Onsager's bound for 36 line charges in a round harmonic trap

36 classical line charges (or point vortices) move in a plane: 12 of kind A (charge q = 1, stiffness s = 1), 4 of kind B (charge q = 3, stiffness s = 3) and 20 of kind C (charge q = 2, stiffness s = 6). A pair at distance r has the energy −qq′ ln r, and the trap gives each particle qsρ²/2, where ρ is its distance from the centre. Enclose the lowest energy E₀.

Bounds are rounded outwards (lower ones down, upper ones up). Percentage gaps come from the printed bounds.

Onsager's idea is to smear each charge over a disc of radius a. By Newton's theorem that can only lower the repulsions, and it adds the self-energy q²(1/8 − ½ ln a). The result is a charged fluid, whose energy is convex in its density, so it can't lie below the fluid's equilibrium.

The fluid. A layer that encloses the charge y balances at ρ² = y/s, and adds (y/2)(1 − ln(y/s)) per unit charge, whose integral is y²(3/8 − ¼ ln(y/s)). Stiffer kinds lie inside, with empty gaps between them.
kind | y | ρ | energy
C | 0 to 40 | 0 to 2.582 | −158.8
B | 40 to 52 | 3.651 to 4.163 | −478.3
A | 52 to 64 | 7.211 to 8 | −1065.7
The total is −1702.8.

Smearing also raises a particle's trap energy by (1/4)qsa². The two costs are least at a² = q/s, when the disc has the fluid's density, and then total q²(3/8 − ½ ln a). The table uses the unrounded a.
kind | a | cost each | cost in all
A | 1 | 0.375 | 4.5
B | 1 | 3.375 | 13.5
C | 0.5774 | 2.59861 | 52.0
Subtracting 70.0 gives E₀ ≥ −1772.8.

The best of 300 numerical descents gives −1772.8 ≤ E₀ ≤ −1756.9. Its particles lie at these ρ:
kind | fluid | crystal | 2a | median distance to the nearest particle of any kind
A | 7.21–8.00 | 12 at 7.52–7.61 | 2.00 | 3.53
B | 3.65–4.16 | 4 at 3.84 | 2.00 | 1.95
C | 0.00–2.58 | 1 at 0.04, 6 at 1.05–1.12, 13 at 1.86–2.23 | 1.15 | 0.98

Overlapping discs account for 0.5% of the gap (uncertified, from unrounded values): 34 CC pairs within 1.15, the closest at 0.96. The rest is the smeared crystal's energy above the fluid's. Relative to Σq² = 128, the gap is 12%. Other shapes, each at its best size, do no better:
smearing | lower bound | gap
hollow rings | −1779.0 | 17%
Gaussian clouds | −1775.3 | 14%
discs of one radius, 0.667 | −1776.8 | 16%